Building a superpotential for a Navarro–Frenk–White halo, one function at a time

In the continuum in three dimensions, H = −½∇² + V(r) (ħ = 1, unit mass), with V(r) = −200 ln(1 + r)/r. Bound the lowest level E with ℓ = 0 and with ℓ = 1 by factorizing H. Errors are relative to the binding energy.

Bounds are rounded outwards (lower ones down, upper ones up). Errors come from the printed numbers, unless stated otherwise; those marked "under" are worst cases, rounded up.

For ℓ = 0 and any φ(r), let A = d/dr − 1/r + φ. On reduced radial functions H = ½A†A + L, where L = V + ½(φ′ + 2φ/r − φ²), so E ≥ inf L (Barta), as A†A ≥ 0. If the solution of Au = 0 has a finite norm and energy, it gives the upper bound ⟨L⟩. Maximizing inf L is a convex problem. Of 27 candidate terms, each step adds the one that does best and can be rounded and proved in interval arithmetic, with near ties going to the shorter formula. A few of the others, picked by rank, are compared with it, using unrounded and uncertified optima. The tables give each step's bounds, L at a few radii, and the time to round and prove the lower bound. Errors are measured from the middle of the node count's interval.

1. Alone, r e^(−2r) leaves an error of 1.2%. Using r/(0.25 + r²) instead would make it 1.3 times as large, and using r/√(0.04 + r²) instead would make it 1.4 times as large. With φ = 25r e^(−2r), L = −200 ln(1 + r)/r + 37.5e^(−2r) − 25r e^(−2r) − 312.5r²e^(−4r) ≥ −167, tightest at r ≈ 0.29.
2. Adding r/√(1 + r²) removes 62% of the error. That gain would be 94% as large with r e^(−r), under 1% with 1/√r and under 1% with a constant. With φ = 17r e^(−2r) + 5.9r/√(1 + r²), L = −200 ln(1 + r)/r + 8.85/√(1 + r²) − 17.405r²/(1 + r²) − 2.95r²/(1 + r²)^(3/2) + 25.5e^(−2r) − 17r e^(−2r) − 100.3r²e^(−2r)/√(1 + r²) − 144.5r²e^(−4r) ≥ −165.79, tightest at r ≈ 0.38. Here u = r exp(−5.9√(1 + r²) + 4.25e^(−2r) + 8.5r e^(−2r)).
3. Adding r e^(−5r) removes 97% of the error. That gain would be 96% as large with r/√(0.25 + r²), 82% with e^(−2r) and 66% with 1/r. With φ = 5.1r e^(−2r) + 10.806r/√(1 + r²) + 7.38r e^(−5r), φ′ = 5.1(1 − 2r)e^(−2r) + 10.806/(1 + r²)^(3/2) + 7.38(1 − 5r)e^(−5r) and L ≥ −165.076, tightest at r ≈ 0.24 and 0.55.
4. Adding r e^(−4r²) removes 64% of the error. That gain would be 94% as large with r/(0.04 + r²). With φ = 0.7r e^(−2r) + 11.88r/√(1 + r²) + 9.362r e^(−5r) + 1.35r e^(−4r²), φ′ = 0.7(1 − 2r)e^(−2r) + 11.88/(1 + r²)^(3/2) + 9.362(1 − 5r)e^(−5r) + 1.35(1 − 8r²)e^(−4r²) and L ≥ −165.0628, tightest at r ≈ 0, 0.21 and 0.45.
5. Adding r/√(0.01 + r²) removes 47% of the error. That gain would be 15% as large with r/(0.04 + r²). With φ = r e^(−2r) + 11.884r/√(1 + r²) + 9.62r e^(−5r) + 1.2193r e^(−4r²) − 0.04276r/√(0.01 + r²), φ′ = (1 − 2r)e^(−2r) + 11.884/(1 + r²)^(3/2) + 9.62(1 − 5r)e^(−5r) + 1.2193(1 − 8r²)e^(−4r²) − 0.4276/(1 + 100r²)^(3/2) and L ≥ −165.0594, tightest at r ≈ 0.019, 0.23, 0.46 and 0.96.

A validated node count gives −165.055489 < E < −165.055488.
step | lower | error | upper | error | L(0.05) | L(0.16) | L(0.29) | L(0.45) | L(0.8) | time
1 | −167 | 1.2% | u ∉ L² | – | −163.0 | −165.4 | −166.9 | −164.9 | −151.6 | 9 ms
2 | −165.79 | 0.45% | −165.022 | 0.020% | −164.59 | −164.54 | −165.51 | −165.56 | −159.21 | 30 ms
3 | −165.076 | 0.012% | −165.055441 | 0.000029% | −164.951 | −165.048 | −165.071 | −165.064 | −164.792 | 80 ms
4 | −165.0628 | 0.0044% | −165.0554864 | under 2×10⁻⁶% | −165.0004 | −165.0577 | −165.0584 | −165.0627 | −165.0099 | 0.2 s
5 | −165.0594 | 0.0024% | −165.0554880 | under 7×10⁻⁷% | −165.0509 | −165.0526 | −165.0576 | −165.0592 | −165.0413 | 0.2 s

Refitting without one term multiplies the final unrounded error by 3.3 (r e^(−2r)), 49 (r/√(1 + r²)), 19 (r e^(−5r)), 4.3 (r e^(−4r²)) and 1.9 (r/√(0.01 + r²)).

For ℓ = 1, L = V + ½(φ′ + 4φ/r − φ²).

1. Alone, r/√(0.04 + r²) leaves an error of 1.7%. Using r/(0.25 + r²) instead would make it 1.1 times as large, and using r e^(−2r) instead would make it 1.1 times as large. With φ = 5.5r/√(0.04 + r²), L = −200 ln(1 + r)/r + 13.75/√(0.04 + r²) − 15.125r²/(0.04 + r²) − 2.75r²/(0.04 + r²)^(3/2) ≥ −154.6, tightest at r ≈ 0.42. Here u = r² exp(−5.5√(0.04 + r²)).
2. Adding r/(4 + r²) removes 91% of the error. That gain would be about as large with r e^(−0.25r²). With φ = 32r/(13√(0.04 + r²)) + 27.27r/(4 + r²), L = −200 ln(1 + r)/r + 80/(13√(0.04 + r²)) − 512r²/(169(0.04 + r²)) + 68.175/(4 + r²) − 16r²/(13(0.04 + r²)^(3/2)) − 21816r²/(325(4 + r²)√(0.04 + r²)) − 399.09645r²/(4 + r²)² ≥ −152.19, tightest at r ≈ 0, 0.43 and 0.93. Here u = r² (4 + r²)^(−13.635) exp(−32√(0.04 + r²)/13).
3. Adding a constant removes 13% of the error. That gain would be 101% as large with r e^(−100r²) (a longer formula, which leaves nearly the same error). With φ = 2.3r/√(0.04 + r²) + 28r/(4 + r²) + 0.01, L = 0.02/r − 0.00005 − 200 ln(1 + r)/r + 5.75/√(0.04 + r²) − 0.023r/√(0.04 + r²) − 2.645r²/(0.04 + r²) + 70/(4 + r²) − 0.28r/(4 + r²) − 1.15r²/(0.04 + r²)^(3/2) − 64.4r²/((4 + r²)√(0.04 + r²)) − 420r²/(4 + r²)² ≥ −152.16, tightest at r ≈ 0.37.

A validated node count gives −151.96138 < E < −151.96137.
step | lower | error | upper | error | L(0.1) | L(0.29) | L(0.44) | L(0.63) | L(1) | time
1 | −154.6 | 1.7% | −151.48 | 0.32% | −134.6 | −152.1 | −154.5 | −151.8 | −142.3 | 20 ms
2 | −152.19 | 0.15% | −151.9564 | 0.0033% | −148.80 | −151.81 | −152.18 | −152.09 | −152.16 | 60 ms
3 | −152.16 | 0.13% | −151.9602 | 0.00077% | −149.80 | −152.01 | −152.10 | −151.92 | −152.11 | 70 ms

These factorizations alone put the excitation energy between 12.89 and 13.10.